A sum of squares for the XY model on a graph of five sites and five bonds

Each site has a spin ½ with Pauli matrices X, Y, Z, and a string is a product of these. Enclose the lowest eigenvalue E₀ of
  (a) H = −X₁X₂ − X₁X₃ − X₂X₃ − X₃X₄ − X₄X₅ − 4Y₁Y₂ − 4Y₁Y₃ − 4Y₂Y₃ − 4Y₃Y₄ − Y₄Y₅
  (b) H = −3X₁X₂ − 3X₁X₃ − 3X₂X₃ − 2X₃X₄ − 4X₄X₅ − 3Y₁Y₂ − 2Y₁Y₃ − 2Y₂Y₃ − Y₃Y₄ − Y₄Y₅

Bounds are rounded outwards (lower ones down, upper ones up). Unless stated otherwise, percentages come from the rounded numbers as printed.

(a) Giving each term its own lowest eigenvalue, E₀ ≥ −22. The aim is to write the energy as a constant plus squares A†A, whose means cannot be negative. H is unchanged by the site permutation (1 2). Average the ground state over the group that this generates, and write ≃ between operators that then have equal means. Then H ≃ −X₁X₂ − 2X₁X₃ − X₃X₄ − X₄X₅ − 4Y₁Y₂ − 8Y₁Y₃ − 4Y₃Y₄ − Y₄Y₅. In A†A, two strings with real coefficients leave a cross term only if they commute, and a relative factor i reverses that. Take
  A₁ = 4 − 4Y₃Y₄ − iY₃Z₄X₅
    A₁†A₁ = 33 − 32Y₃Y₄ − 8X₄X₅
  A₂ = 8 − X₁X₂ − 2X₂X₃ − X₃X₄ − 8Y₁Y₃
    A₂² = 134 − 16X₁X₂ − 32X₂X₃ − 16X₃X₄ − 128Y₁Y₃ + 4X₁X₃ + 2X₁X₂X₃X₄ + 4X₂X₄ ≃ 134 − 16X₁X₂ − 28X₁X₃ − 16X₃X₄ − 128Y₁Y₃ + 2X₁X₂X₃X₄ + 4X₁X₄
  A₃ = 10 − 10Y₁Y₂ − iZ₁Y₂X₃ − X₂X₄
    A₃†A₃ = 202 − 200Y₁Y₂ − 20X₂X₄ − 20X₁X₃ − 2Z₁Z₂X₃X₄ ≃ 202 − 200Y₁Y₂ − 20X₁X₄ − 20X₁X₃ − 2Z₁Z₂X₃X₄
Let W = 10A₁†A₁ + 5A₂² + A₃†A₃, and compare it with the energy term by term:
operator | coefficient in W | in 80H
X₁X₂ | 5·(−16) = −80 | −80
X₁X₃ | 5·(−28) − 20 = −160 | −160
X₃X₄ | 5·(−16) = −80 | −80
X₄X₅ | 10·(−8) = −80 | −80
Y₁Y₂ | −200 | −320
Y₁Y₃ | 5·(−128) = −640 | −640
Y₃Y₄ | 10·(−32) = −320 | −320
Y₄Y₅ | 0 | −80
X₁X₂X₃X₄ | 5·2 = 10 | 0
X₁X₄ | 5·4 − 20 = 0 | 0
Z₁Z₂X₃X₄ | −2 | 0
1 | 10·33 + 5·134 + 202 = 1202 | 0
So 80H ≃ W − 1202 − 120Y₁Y₂ − 80Y₄Y₅ − 10X₁X₂X₃X₄ + 2Z₁Z₂X₃X₄. As ⟨W⟩ ≥ 0 and no string's mean exceeds 1 in size, E₀ ≥ (−1202 − 120 − 80 − 10 − 2)/80 = −17.675.

For an upper bound, take these blocks side by side (unnormalized, with Z = 1 on ↑):
  4|↑↑↑⟩ − 5i|↑↑↓⟩ − 5i|↑↓↑⟩ − 5|↑↓↓⟩ − 5i|↓↑↑⟩ − 5|↓↑↓⟩ − 5|↓↓↑⟩ + 4i|↓↓↓⟩ on sites 1, 2 and 3, with ⟨X₃⟩ = 0, ⟨Y₃⟩ = −90/91, ⟨X₁X₂⟩ = ⟨X₁X₃⟩ = ⟨X₂X₃⟩ = 10/91, ⟨Y₁Y₂⟩ = ⟨Y₁Y₃⟩ = ⟨Y₂Y₃⟩ = 90/91
  3i|↑↑⟩ + 4|↑↓⟩ + 4|↓↑⟩ − 3i|↓↓⟩ on sites 4 and 5, with ⟨X₄⟩ = 0, ⟨Y₄⟩ = −24/25, ⟨X₄X₅⟩ = 7/25, ⟨Y₄Y₅⟩ = 1
A term's mean is the product of its parts' means in the blocks. This gives ⟨H⟩ = −10/91 − 10/91 − 10/91 − 7/25 − 4·(90/91) − 4·(90/91) − 4·(90/91) − 4·(−90/91)·(−24/25) − 1 ≤ −17.2756.

Hence −17.675 ≤ E₀ ≤ −17.2756, a gap of 2.3% of the trial energy's depth below the spectrum's mean (at 0). Numerically (uncertified) E₀ ≈ −17.3486, so the lower bound has 82% of the slack. Of the unrounded lower bound's slack in the ground state, in shares rounded to add up, the squares in turn hold 11%, 35%, 6%, and the leftover terms 48%.

(b) Term by term, E₀ ≥ −24. Average as before. Then H ≃ −3X₁X₂ − 6X₁X₃ − 2X₃X₄ − 4X₄X₅ − 3Y₁Y₂ − 4Y₁Y₃ − Y₃Y₄ − Y₄Y₅. Take
  A₁ = 2X₂X₃ + 2Y₁Y₂ − 6Y₂Y₃ − 6iX₁Z₂Y₃ − iX₃Z₄Y₅
    A₁†A₁ = 81 + 24Z₂Z₃ − 24Y₁Y₃ − 72X₁X₂ + 12Y₂Z₃Z₄Y₅ ≃ 81 + 24Z₁Z₃ − 24Y₁Y₃ − 72X₁X₂ + 12Y₁Z₃Z₄Y₅
  A₂ = 2 − 2X₃X₄ − Y₁Y₃ + iX₃Z₄Y₅
    A₂†A₂ = 10 − 8X₃X₄ − 4Y₁Y₃ − 4Y₄Y₅ − 2Y₁Z₃Z₄Y₅
  A₃ = 4X₄ − 4X₅ − iY₃Z₄
    A₃†A₃ = 33 − 32X₄X₅ − 8Y₃Y₄
  A₄ = 6X₁ − 6X₃ − 3iZ₁Y₂ + 2iY₂Z₃
    A₄†A₄ = 85 − 72X₁X₃ − 36Y₁Y₂ − 24Y₂Y₃ − 12Z₁Z₃ ≃ 85 − 72X₁X₃ − 36Y₁Y₂ − 24Y₁Y₃ − 12Z₁Z₃
Let W = A₁†A₁ + 6A₂†A₂ + 3A₃†A₃ + 2A₄†A₄:
operator | in W | in 24H
X₁X₂ | −72 | −72
X₁X₃ | 2·(−72) = −144 | −144
X₃X₄ | 6·(−8) = −48 | −48
X₄X₅ | 3·(−32) = −96 | −96
Y₁Y₂ | 2·(−36) = −72 | −72
Y₁Y₃ | −24 + 6·(−4) + 2·(−24) = −96 | −96
Y₃Y₄ | 3·(−8) = −24 | −24
Y₄Y₅ | 6·(−4) = −24 | −24
Z₁Z₃ | 24 + 2·(−12) = 0 | 0
Y₁Z₃Z₄Y₅ | 12 + 6·(−2) = 0 | 0
1 | 81 + 6·10 + 3·33 + 2·85 = 410 | 0
So 24H ≃ W − 410. As ⟨W⟩ ≥ 0, E₀ ≥ −205/12 ≥ −17.0834.

For an upper bound, take these blocks side by side:
  2|↑↑↑⟩ + 6|↑↑↓⟩ + 7|↑↓↑⟩ + 7|↑↓↓⟩ + 7|↓↑↑⟩ + 7|↓↑↓⟩ + 6|↓↓↑⟩ + 2|↓↓↓⟩ on sites 1, 2 and 3, with ⟨X₃⟩ = ⟨X₁X₂⟩ = 61/69, ⟨Y₃⟩ = 0, ⟨X₁X₃⟩ = ⟨X₂X₃⟩ = 56/69, ⟨Y₁Y₂⟩ = 37/69, ⟨Y₁Y₃⟩ = ⟨Y₂Y₃⟩ = 28/69
  |↑↑⟩ + 2|↑↓⟩ + 2|↓↑⟩ + |↓↓⟩ on sites 4 and 5, with ⟨X₄⟩ = 4/5, ⟨Y₄⟩ = 0, ⟨X₄X₅⟩ = 1, ⟨Y₄Y₅⟩ = 3/5
This gives ⟨H⟩ = −3·(61/69) − 3·(56/69) − 3·(56/69) − 2·(61/69)·(4/5) − 4 − 3·(37/69) − 2·(28/69) − 2·(28/69) − 3/5 = −1157/69 ≤ −16.7681.

Hence −17.0834 ≤ E₀ ≤ −16.7681, a gap of 1.9% of the trial energy's depth below the spectrum's mean (at 0). Numerically E₀ ≈ −16.8723, so the lower bound has 67% of the slack. The squares hold 32%, 28%, 17%, 23%.